A Robin wall in a linear potential

(a) A particle on x > 0, with ψ′(0) = −(1/2)ψ(0), has H = −d²/dx² + V with V = x (ħ²/2m = 1). Enclose its lowest energy E₀.
(b) A particle on x > 0, with ψ′(0) = −ψ(0), has H = −d²/dx² + V with V = x (ħ²/2m = 1). Enclose its lowest energy E₀.
(c) A particle on x > 0, with ψ′(0) = −3ψ(0), has H = −d²/dx² + V with V = x (ħ²/2m = 1). Enclose its lowest energy E₀.

Bounds are rounded outwards (lower ones down, upper ones up). Gaps and percentages come from the rounded numbers as printed.

(a) The energy is ∫(ψ′² + Vψ²) − (1/2)ψ(0)². Completing the square with any W gives ∫((ψ′ + Wψ)² + Uψ²), with U = V + W′ − W², plus a boundary term. The boundary term is (W(0) − 1/2)ψ(0)², so W(0) = 1/2 gives E₀ ≥ inf U.

For W = 1/2, U = x − 1/4, and
  U + 1/4 = x ≥ 0
so E₀ ≥ −1/4 = −0.25.

With W = 1/2 + ax/(x + 2), inf U is largest near a = 1.35. For W = 1/2 + 4x/(3(x + 2)), U = x + 8/(3(x + 2)²) − (11x + 6)²/(36(x + 2)²), and
  (x + 2)²(U − 27/80) = x³ + 217x²/720 − 61x/60 + 19/60 = (x − 1/2)²(x + 19/15) + 5x²/144 ≥ 0
so E₀ ≥ 27/80 = 0.3375.

With W = 1/2 + ax/(x + 5), inf U is largest near a = 3.13. For W = 1/2 + 25x/(8(x + 5)), U = x + 125/(8(x + 5)²) − (29x + 20)²/(64(x + 5)²), and
  (x + 5)²(U − 3/8) = x³ − 225x²/64 + 25x/8 = x(x − 225/128)² + 575x/16384 ≥ 0
so E₀ ≥ 3/8 = 0.375.

Upper bound. In this form of the energy a trial state needs no condition at 0. Take ψ = (1 + x)φ with φ = e^(−3x/2), so that ψ′/φ = −3x/2 − 1/2. Averaging over the normalized φ², ⟨xⁿ⁺¹⟩/⟨xⁿ⟩ = (n + 1)/3, so ⟨x⟩ = 1/3, ⟨x²⟩ = 2/9 and ⟨x³⟩ = 2/9. Then
  norm = ⟨x² + 2x + 1⟩ = 2/9 + 2/3 + 1 = 17/9
  kinetic = ⟨9x²/4 + 3x/2 + 1/4⟩ = 1/2 + 1/2 + 1/4 = 5/4
  potential = ⟨x³ + 2x² + x⟩ = 2/9 + 4/9 + 1/3 = 1
Also ψ(0)²/∫φ² = 3, so E₀ ≤ (5/4 + 1 − 3/2)/(17/9) = 27/68 < 0.3971.

So 0.3750 ≤ E₀ ≤ 0.3971, a gap of 3.4% of the height above the sum of min V and the bare contact level (0.643). Numerically (uncertified) E₀ ≈ 0.39289. On the same scale the lower bounds −0.2500, 0.3375 and 0.3750 miss it by 100%, 8.6% and 2.8%, and the upper by 0.65%.

(b) The energy is ∫(ψ′² + Vψ²) − ψ(0)². The boundary term is (W(0) − 1)ψ(0)², so W(0) = 1 gives E₀ ≥ inf U.

For W = 1, U = x − 1, and
  U + 1 = x ≥ 0
so E₀ ≥ −1.

With W = 1 + ax/(x + 2), inf U is largest near a = 0.899. For W = 1 + 5x/(6(x + 2)), U = x + 5/(3(x + 2)²) − (11x + 12)²/(36(x + 2)²), and
  (x + 2)²(U + 31/50) = x³ + 1133x²/900 − 64x/75 + 11/75 = (1024/825)(x − 11/32)² + x³ + 7x²/396 ≥ 0
so E₀ ≥ −31/50 = −0.62.

With W = 1 + ax/(x + 5), inf U is largest near a = 2.17. For W = 1 + 11x/(5(x + 5)), U = x + 11/(x + 5)² − (16x + 25)²/(25(x + 5)²), and
  (x + 5)²(U + 1153/2000) = x³ + 673x²/2000 − 247x/200 + 33/80 = x(x − 1/2)² + (2673/2000)(x − 5/9)² ≥ 0
so E₀ ≥ −1153/2000 = −0.5765.

Upper bound. Take ψ = (1 + 4x/5)φ with φ = e^(−9x/5), so that ψ′/φ = −36x/25 − 1. Averaging over the normalized φ², ⟨xⁿ⁺¹⟩/⟨xⁿ⟩ = 5(n + 1)/18, so ⟨x⟩ = 5/18, ⟨x²⟩ = 25/162 and ⟨x³⟩ = 125/972. Then
  norm = ⟨16x²/25 + 8x/5 + 1⟩ = 8/81 + 4/9 + 1 = 125/81
  kinetic = ⟨1296x²/625 + 72x/25 + 1⟩ = 8/25 + 4/5 + 1 = 53/25
  potential = ⟨16x³/25 + 8x²/5 + x⟩ = 20/243 + 20/81 + 5/18 = 295/486
Also ψ(0)²/∫φ² = 18/5, so E₀ ≤ (53/25 + 295/486 − 18/5)/(125/81) < −0.5657.

So −0.5765 ≤ E₀ ≤ −0.5657, a gap of 2.5% of the height above the sum of min V and the bare contact level (0.433). Numerically (uncertified) E₀ ≈ −0.56689. On the same scale the lower bounds −1.0000, −0.6200 and −0.5765 miss it by 100%, 12% and 2.2%, and the upper by 0.27%.

(c) The energy is ∫(ψ′² + Vψ²) − 3ψ(0)². The boundary term is (W(0) − 3)ψ(0)², so W(0) = 3 gives E₀ ≥ inf U.

For W = 3, U = x − 9, and
  U + 9 = x ≥ 0
so E₀ ≥ −9.

With W = 3 + ax/(x + 2), inf U is largest near a = 0.332. For W = 3 + 7x/(20(x + 2)), U = x + 7/(10(x + 2)²) − (67x + 120)²/(400(x + 2)²), and
  (x + 2)²(U + 3539/400) = x³ + 13x²/8 − 81x/100 + 9/100 = (x − 1/5)²(x + 13/8) + (2/5)(x − 1/4)² ≥ 0
so E₀ ≥ −3539/400 = −8.8475.

With W = 3 + ax/(x + 5), inf U is largest near a = 0.827. For W = 3 + 21x/(25(x + 5)), U = x + 21/(5(x + 5)²) − 9(32x + 125)²/(625(x + 5)²), and
  (x + 5)²(U + 221/25) = x³ + 2559x²/625 − 9x/5 + 1/5 = (81/20)(x − 2/9)² + x³ + 111x²/2500 ≥ 0
so E₀ ≥ −221/25 = −8.84.

Upper bound. Take ψ = (1 + x/2)φ with φ = e^(−7x/2), so that ψ′/φ = −7x/4 − 3. Averaging over the normalized φ², ⟨xⁿ⁺¹⟩/⟨xⁿ⟩ = (n + 1)/7, so ⟨x⟩ = 1/7, ⟨x²⟩ = 2/49 and ⟨x³⟩ = 6/343. Then
  norm = ⟨x²/4 + x + 1⟩ = 1/98 + 1/7 + 1 = 113/98
  kinetic = ⟨49x²/16 + 21x/2 + 9⟩ = 1/8 + 3/2 + 9 = 85/8
  potential = ⟨x³/4 + x² + x⟩ = 3/686 + 2/49 + 1/7 = 129/686
Also ψ(0)²/∫φ² = 7, so E₀ ≤ (85/8 + 129/686 − 21)/(113/98) = −27953/3164 < −8.8347.

So −8.8400 ≤ E₀ ≤ −8.8347, a gap of 3.2% of the height above the sum of min V and the bare contact level (0.165). Numerically (uncertified) E₀ ≈ −8.83481. On the same scale the lower bounds −9.0000, −8.8475 and −8.8400 miss it by 100%, 7.7% and 3.1%, and the upper by 0.067%.